Delsarte–Yudin bounds for 122 particles on the sphere S³ with the Coulomb repulsion 1/r

N = 122 classical particles lie on the unit sphere in ℝ⁴, and r is the chord between two. The energy E sums 1/r over all 7381 pairs, and E₀ is its minimum.

Bounds are rounded outwards (lower ones down, upper ones up). Gaps come from the printed bounds.

With t = x·y = 1 − r²/2, a pair has f(t) = 1/(2 − 2t)^(1/2). The zonal polynomials of S³ are P₁ = t, P₂ = (4t² − 1)/3, P₃ = 2t³ − t, P₄ = (16t⁴ − 12t² + 1)/5, P₅ = (16t⁵ − 16t³ + 3t)/3, P₆ = (64t⁶ − 80t⁴ + 24t² − 1)/7, P₇ = 16t⁷ − 24t⁵ + 10t³ − t, … By the addition theorem, each structure factor S_k = 1 + (1/61) Σ_pairs P_k(t) is a sum of squares. For h = Σ c_k P_k,
E = 7442 c₀ − 61 h(1) + Σ_pairs (f − h) + 61 Σ_(k≥1) c_k S_k,
so E₀ ≥ 7442 c₀ − 61 h(1) if h ≤ f and c₁, c₂, … ≥ 0.

Where should h touch f? The uniform moments are ⟨t^j⟩ = 0, 1/4, 0, 1/8, 0, 5/64, 0, 7/128, 0, … If S₁ to S_m vanished, a particle's 121 partners would have Σ t^j = 122⟨t^j⟩ − 1 = −1, 59/2, −1, 57/4, −1, 273/32, −1, 363/64, −1, … up to j = m. Rule m, the Gauss or Radau quadrature for these sums, puts w partners at each root t of a polynomial. As f's derivatives are nonnegative, its Hermite interpolant there is an h ≤ f. Each has c_k ≥ 0, and proves E₀ ≥ 61 Σ w f. The last column is the rule's own 1 + Σ w P_(m+1)(t), which no real configuration can make negative. The table skips some m, and its entries are calculated from the unrounded t and w.
m | polynomial | t (w) | f(t) | lower bound | S_(m+1)
1 | 121t + 1 | −0.008 (121) | 0.7042 | 5197 | −39
2 | (t + 1)(80t − 19) | −1 (24.03), 0.238 (96.97) | 0.5000, 0.8098 | 5522 | −43
3 | 78t² + 2t − 19 | −0.507 (59.94), 0.481 (61.06) | 0.5761, 0.9814 | 5761 | −23
4 | (t + 1)(114t² − 34t − 19) | −1 (8.51), −0.286 (66.9), 0.584 (45.59) | 0.5000, 0.6237, 1.096 | 5852 | −24
7 | 736t⁴ + 80t³ − 522t² − 30t + 41 | −0.815 (16.13), −0.330 (42.54), 0.271 (43.56), 0.764 (18.76) | 0.5249, 0.6132, 0.8284, 1.456 | 5976.2 | −9.9
9 | 1072t⁵ + 240t⁴ − 976t³ − 144t² + 165t + 9 | −0.874 (9.34), −0.528 (28.31), −0.053 (38.73), 0.429 (31.15), 0.802 (13.46) | 0.5166, 0.5721, 0.6891, 0.9355, 1.588 | 5992.43 | −5.1
10 | (t + 1)(4992t⁵ − 400t⁴ − 4160t³ + 240t² + 624t − 15) | −1 (1.16), −0.790 (14.09), −0.425 (29.67), 0.024 (35.68), 0.463 (27.86), 0.808 (12.54) | 0.5000, 0.5285, 0.5924, 0.7157, 0.9653, 1.614 | 5994.31 | −2.3
11 | 992t⁶ + 672t⁵ − 960t⁴ − 560t³ + 204t² + 84t − 5 | −0.930 (4.04), −0.715 (15.58), −0.369 (28.6), 0.054 (33.74), 0.473 (26.72), 0.809 (12.32) | 0.5090, 0.5400, 0.6044, 0.7269, 0.9744, 1.619 | 5994.663 | 5.4
At m = 12, the rule has a root outside (−1, 1). Rule 11 has S₁₃ = 8.9, S₁₄ = −4.8, S₁₅ = −3.3, S₁₆ = 2.7, S₁₇ = −0.025.

For an explicit h of degree 7, round the nodes to −0.8, −0.8, −0.35, −0.35, 0.25, 0.25, 0.75, 0.75 (doubled where h is tangent). Calculated unrounded and shown to 5 decimals, f's divided differences are
order 0: 0.52705, 0.52705, 0.60858, 0.60858, 0.8165, 0.8165, 1.41421, 1.41421
order 1: 0.1464, 0.18119, 0.2254, 0.34653, 0.54433, 1.19543, 2.82843
order 2: 0.0773, 0.09825, 0.20188, 0.32967, 1.30221, 3.26599
order 3: 0.04655, 0.09869, 0.21299, 0.88412, 3.92756
order 4: 0.04966, 0.10886, 0.61011, 2.76676
order 5: 0.05638, 0.32339, 1.96059
order 6: 0.17226, 1.05626
order 7: 0.57032
h = 0.52705 + 0.1464(t + 0.8) + 0.0773(t + 0.8)² + 0.04655(t + 0.8)²(t + 0.35) + 0.04966(t + 0.8)²(t + 0.35)² + 0.05638(t + 0.8)²(t + 0.35)²(t − 0.25) + 0.17226(t + 0.8)²(t + 0.35)²(t − 0.25)² + 0.57032(t + 0.8)²(t + 0.35)²(t − 0.25)²(t − 0.75)
= 0.7056 + 0.3558t + 0.30411t² + 0.20187t³ − 0.12541t⁴ + 0.04993t⁵ + 0.7711t⁶ + 0.57032t⁷
= 0.8262 + 0.59709 P₁ + 0.48285 P₂ + 0.37542 P₃ + 0.26202 P₄ + 0.16976 P₅ + 0.08434 P₆ + 0.03565 P₇.
Here f − h = (t + 0.8)²(t + 0.35)²(t − 0.25)²(t − 0.75)² f⁽⁸⁾(ξ)/40320 ≥ 0, h(1) = 2.8333 and E₀ ≥ 5975.

Rule 11 violates S₁₄ ≥ 0. Linear programs go further, with h ≤ f proved in interval arithmetic.
degree | k > 11 held at S_k ≈ 0 | nearest shells t (w) with w ≥ 0.01, uncertified | lower bound | next S_k ≤ −0.002 (k ≤ 32) | seconds
14 | 14 | 0.061 (32.92), 0.475 (26.49), 0.81 (12.29) | 5994.702 | S₁₅ = −7.0 | 0.06
15 | 14, 15 | 0.1 (27.42), 0.481 (25.61), 0.81 (12.21) | 5994.797 | S₁₆ = −5.0 | 0.08
16 | 14, 15, 16 | 0.18 (17.19), 0.489 (24.08), 0.811 (12.11) | 5994.889 | S₁₇ = −3.9 | 0.07
17 | 14, 15, 16, 17 | 0.282 (12.7), 0.502 (21.23), 0.811 (12.01) | 5994.972 | S₁₈ = −1.6 | 0.09
32 | 14, 15, 16, 17, 18, 19, 22, 23, 27, 28 | 0.331 (12.54), 0.511 (18.99), 0.811 (11.96) | 5995.003 | – | 0.1

The best of 1000 numerical descents has, numerically, 76 kinds of site, with t from −1 to 0.872. Its verified energy gives 5995.003 ≤ E₀ ≤ 5995.461. Random positions average 6265.2, so the correlation energy (the amount that the upper bound saves) is 269.7. Relative to the correlation energy, the gap is 296% at degree 1, 176% at 2, 87% at 3, 53% at 4, 7.1% at 7, 1.1% at 9, 0.43% at 10, 0.30% at 11, 0.28% at 14, 0.25% at 15, 0.21% at 16, 0.18% at 17 and 0.17% at 32.

Of the remaining gap of 0.458, Σ (f − h) supplies 46.3% (all shares are uncertified, and from unrounded values). Here the trial's pairs are assigned to the relaxed optimum's nearest shell in t, for the first 7 of 11:
r | partners, relaxed | partners, trial | share of gap
0.614 | 12.0 | 12.16 | 44.2%
0.989 | 19.0 | 19.84 | 1.8%
1.157 | 12.5 | 12.52 | 0.1%
1.355 | 6.21 | 2.41 | under 0.1%
1.416 | 24.4 | 27.85 | under 0.1%
1.591 | 9.56 | 11.66 | under 0.1%
1.684 | 9.69 | 2.75 | under 0.1%
The S_k supply 53.7%, with 20.0% from those that the next table leaves out. Forbidding P_k at degree 32 adds the last column to the relative gap. A 0 means zero within the solvers' tolerance.
k | c_k | relaxed S_k | trial S_k | share of gap | loss
1 | 0.624 | 0 | 3.2×10⁻⁷ | under 0.1% | 666%
2 | 0.537 | 0 | 1.7×10⁻⁵ | 0.1% | 254%
8 | 0.0752 | 0 | 0.0061 | 6.1% | 6.4%
9 | 0.0382 | 0 | 0.0074 | 3.8% | 2.6%
10 | 0.0154 | 0 | 0.060 | 12.5% | 0.47%
11 | 0.00388 | 0 | 0.15 | 8.0% | 0.028%
12 | 0 | 8.5 | 8.4 | 0% | 0
13 | 0 | 0.84 | 0.34 | 0% | 0
14 | 0.00130 | 0 | 0.18 | 3.2% | 0.074%

No slack term can exceed the gap, so a ground state has every r ≥ 0.31 (by interval bounds on the last f − h; the trial's least is 0.507) and S₁ ≤ 0.458/(61c₁) ≤ 0.013, or |Σx| ≤ 1.3.